A ground-state mean from energy bounds: a compass model in a field on an infinite chain of linked squares

Each site has a spin ½ with Pauli matrices X, Y, Z, and a string is a product of these. H is the sum of h over all shifts of the site numbers by multiples of 4. Its ground-state energy is e₀ for each copy of h. Enclose ⟨O⟩ in any ground state that those shifts leave unchanged, for
  (a) h = −X₁X₂ − Z₁Z₃ − 2Z₂Z₄ − 2X₃X₄ − 3Y₄Y₅ − 2Y₁ − Y₂ − Y₃ − Y₄
    O = Y₁ + Y₂ + Y₃ + Y₄
  (b) h = −Z₁Z₂ − X₁X₃ − X₂X₄ − Z₃Z₄ − Y₄Y₅ − X₁ − X₂ − X₃ − X₄
    O = Z₁Z₂ + Z₃Z₄

Bounds are rounded outwards (lower ones down, upper ones up). Percentages come from the rounded numbers as printed.

(a) For an upper bound, start from the uniform mixture with Y₂ = Y₃ = Y₄ = Y₄Y₅ = 1, repeated every four sites. With c = cos θ and s = sin θ, U = exp(iθG/2) has U†PU = cP + i·sPG if P anticommutes with G. Apply U, with all its repeats, in turn for
  G = Z₂X₄, c₁ = 12/13, s₁ = −5/13
  G = X₃Z₄, c₂ = 12/13, s₂ = 5/13
  G = X₁Z₂, c₃ = 40/41, s₃ = 9/41
Only products of the fixed strings have nonzero means in the starting state, so ⟨X₁X₂⟩ = c₁s₃ = 108/533, ⟨Z₁Z₃⟩ = −s₁s₂s₃ = 225/6929, ⟨Z₂Z₄⟩ = −s₁ = 5/13, ⟨X₃X₄⟩ = c₁s₂ = 60/169, ⟨Y₄Y₅⟩ = c₁c₂c₃ = 5760/6929, ⟨Y₁⟩ = c₃ = 40/41, ⟨Y₂⟩ = c₁c₃ = 480/533, ⟨Y₃⟩ = c₂ = 12/13, ⟨Y₄⟩ = c₁c₂ = 144/169. This gives ⟨h⟩ = −108/533 − 225/6929 − 2·(5/13) − 2·(60/169) − 3·(5760/6929) − 2·(40/41) − 480/533 − 12/13 − 144/169 ≤ −8.8351.

From here on, consider only states that H's shifts leave unchanged, so that a string and its shifts have the same mean. If K = h + λO has ⟨K⟩ ≥ L in every such state, then in a ground state λ⟨O⟩ is at least L minus the trial energy.

For λ = 1, K = −X₁X₂ − Z₁Z₃ − 2Z₂Z₄ − 2X₃X₄ − 3Y₄Y₅ − Y₁. On any set of mutually anticommuting strings P, Σ⟨P⟩² ≤ 1, because the operator Σ⟨P⟩P has the mean Σ⟨P⟩² and squares to that same number. These inequalities can be added with weights. The weighted sets
  3 × {X₁X₂, Z₁Z₃, Y₁}
  8 × {Z₂Z₄, X₃X₄, Y₄Y₅}
  1 × {Y₄Y₅, X₅X₆, Z₅Z₇}
add up to 4⟨X₁X₂⟩² + 4⟨Z₁Z₃⟩² + 8⟨Z₂Z₄⟩² + 8⟨X₃X₄⟩² + 9⟨Y₄Y₅⟩² + 3⟨Y₁⟩² ≤ 12. By Cauchy–Schwarz, with each squared coupling divided by its coefficient in that sum,
  ⟨K⟩² ≤ 12·(1/4 + 1/4 + 4/8 + 4/8 + 9/9 + 1/3) = 34,
so ⟨O⟩ ≥ (−√34 + 8.8351) ≥ 3.004.

For λ = −2, K = −X₁X₂ − Z₁Z₃ − 2Z₂Z₄ − 2X₃X₄ − 3Y₄Y₅ − 4Y₁ − 3Y₂ − 3Y₃ − 3Y₄. The weighted sets
  4 × {X₁X₂, Z₁Z₃, Y₁}
  3 × {Z₁Z₃, X₃X₄, Y₃}
  3 × {X₁X₂, Z₂Z₄, Y₂}
  3 × {Z₂Z₄, X₃X₄, Y₄}
  3 × {Z₂Z₄, X₃X₄, Y₄Y₅}
add up to 7⟨X₁X₂⟩² + 7⟨Z₁Z₃⟩² + 9⟨Z₂Z₄⟩² + 9⟨X₃X₄⟩² + 3⟨Y₄Y₅⟩² + 4⟨Y₁⟩² + 3⟨Y₂⟩² + 3⟨Y₃⟩² + 3⟨Y₄⟩² ≤ 16. By Cauchy–Schwarz,
  ⟨K⟩² ≤ 16·(1/7 + 1/7 + 4/9 + 4/9 + 9/3 + 16/4 + 9/3 + 9/3 + 9/3) = 17312/63,
so ⟨O⟩ ≤ (√(17312/63) − 8.8351)/2 ≤ 3.871.

Hence 3.004 ≤ ⟨O⟩ ≤ 3.871, which is 11% of [−4, 4]. Numerically (uncertified, on a ring of 12 sites) ⟨O⟩ ≈ 3.649.

(b) For an upper bound, start from the state with X₁ = X₂ = X₃ = X₄ = 1, repeated every four sites. Apply U, with all its repeats, in turn for
  G = Y₄Z₅, c₁ = 24/25, s₁ = −7/25
  G = Z₁Y₂, c₂ = 40/41, s₂ = 9/41
  G = Y₃Z₄, c₃ = 40/41, s₃ = 9/41
Then ⟨Z₁Z₂⟩ = s₂ = 9/41, ⟨X₁X₃⟩ = ⟨X₂X₄⟩ = c₁c₂c₃ = 1536/1681, ⟨Z₃Z₄⟩ = s₃ = 9/41, ⟨Y₄Y₅⟩ = −s₁c₂c₃ = 448/1681, ⟨X₁⟩ = c₁c₂ = 192/205, ⟨X₂⟩ = c₂ = 40/41, ⟨X₃⟩ = c₃ = 40/41, ⟨X₄⟩ = c₁c₃ = 192/205. This gives ⟨h⟩ = −9/41 − 1536/1681 − 1536/1681 − 9/41 − 448/1681 − 192/205 − 40/41 − 40/41 − 192/205 ≤ −6.3574.

For λ = 1/2, K = −(1/2)Z₁Z₂ − X₁X₃ − X₂X₄ − (1/2)Z₃Z₄ − Y₄Y₅ − X₁ − X₂ − X₃ − X₄. The weighted sets
  1 × {Z₁Z₂, X₂}
  1 × {Z₃Z₄, X₃}
  1 × {X₂X₄, Z₃Z₄, Y₄Y₅}
  1 × {Z₃Z₄, Y₄Y₅, X₄}
  1 × {Y₄Y₅, Z₅Z₆, X₅}
  1 × {Y₄Y₅, Z₅Z₆, X₅X₇}
add up to 3⟨Z₁Z₂⟩² + ⟨X₁X₃⟩² + ⟨X₂X₄⟩² + 3⟨Z₃Z₄⟩² + 4⟨Y₄Y₅⟩² + ⟨X₁⟩² + ⟨X₂⟩² + ⟨X₃⟩² + ⟨X₄⟩² ≤ 6. By Cauchy–Schwarz,
  ⟨K⟩² ≤ 6·((1/4)/3 + 1 + 1 + (1/4)/3 + 1/4 + 1 + 1 + 1 + 1) = 77/2,
so ⟨O⟩ ≥ (−√(77/2) + 6.3574)/(1/2) ≥ 0.305.

For λ = −1/2, K = −(3/2)Z₁Z₂ − X₁X₃ − X₂X₄ − (3/2)Z₃Z₄ − Y₄Y₅ − X₁ − X₂ − X₃ − X₄. The weighted sets
  1 × {Z₁Z₂, X₂}
  1 × {Z₃Z₄, X₃}
  1 × {X₂X₄, Z₃Z₄, Y₄Y₅}
  1 × {Z₃Z₄, Y₄Y₅, X₄}
  1 × {Y₄Y₅, Z₅Z₆, X₅}
  1 × {Y₄Y₅, Z₅Z₆, X₅X₇}
add up to 3⟨Z₁Z₂⟩² + ⟨X₁X₃⟩² + ⟨X₂X₄⟩² + 3⟨Z₃Z₄⟩² + 4⟨Y₄Y₅⟩² + ⟨X₁⟩² + ⟨X₂⟩² + ⟨X₃⟩² + ⟨X₄⟩² ≤ 6. By Cauchy–Schwarz,
  ⟨K⟩² ≤ 6·((9/4)/3 + 1 + 1 + (9/4)/3 + 1/4 + 1 + 1 + 1 + 1) = 93/2,
so ⟨O⟩ ≤ (√(93/2) − 6.3574)/(1/2) ≤ 0.924.

Hence 0.305 ≤ ⟨O⟩ ≤ 0.924, which is 15% of [−2, 2]. Numerically ⟨O⟩ ≈ 0.488.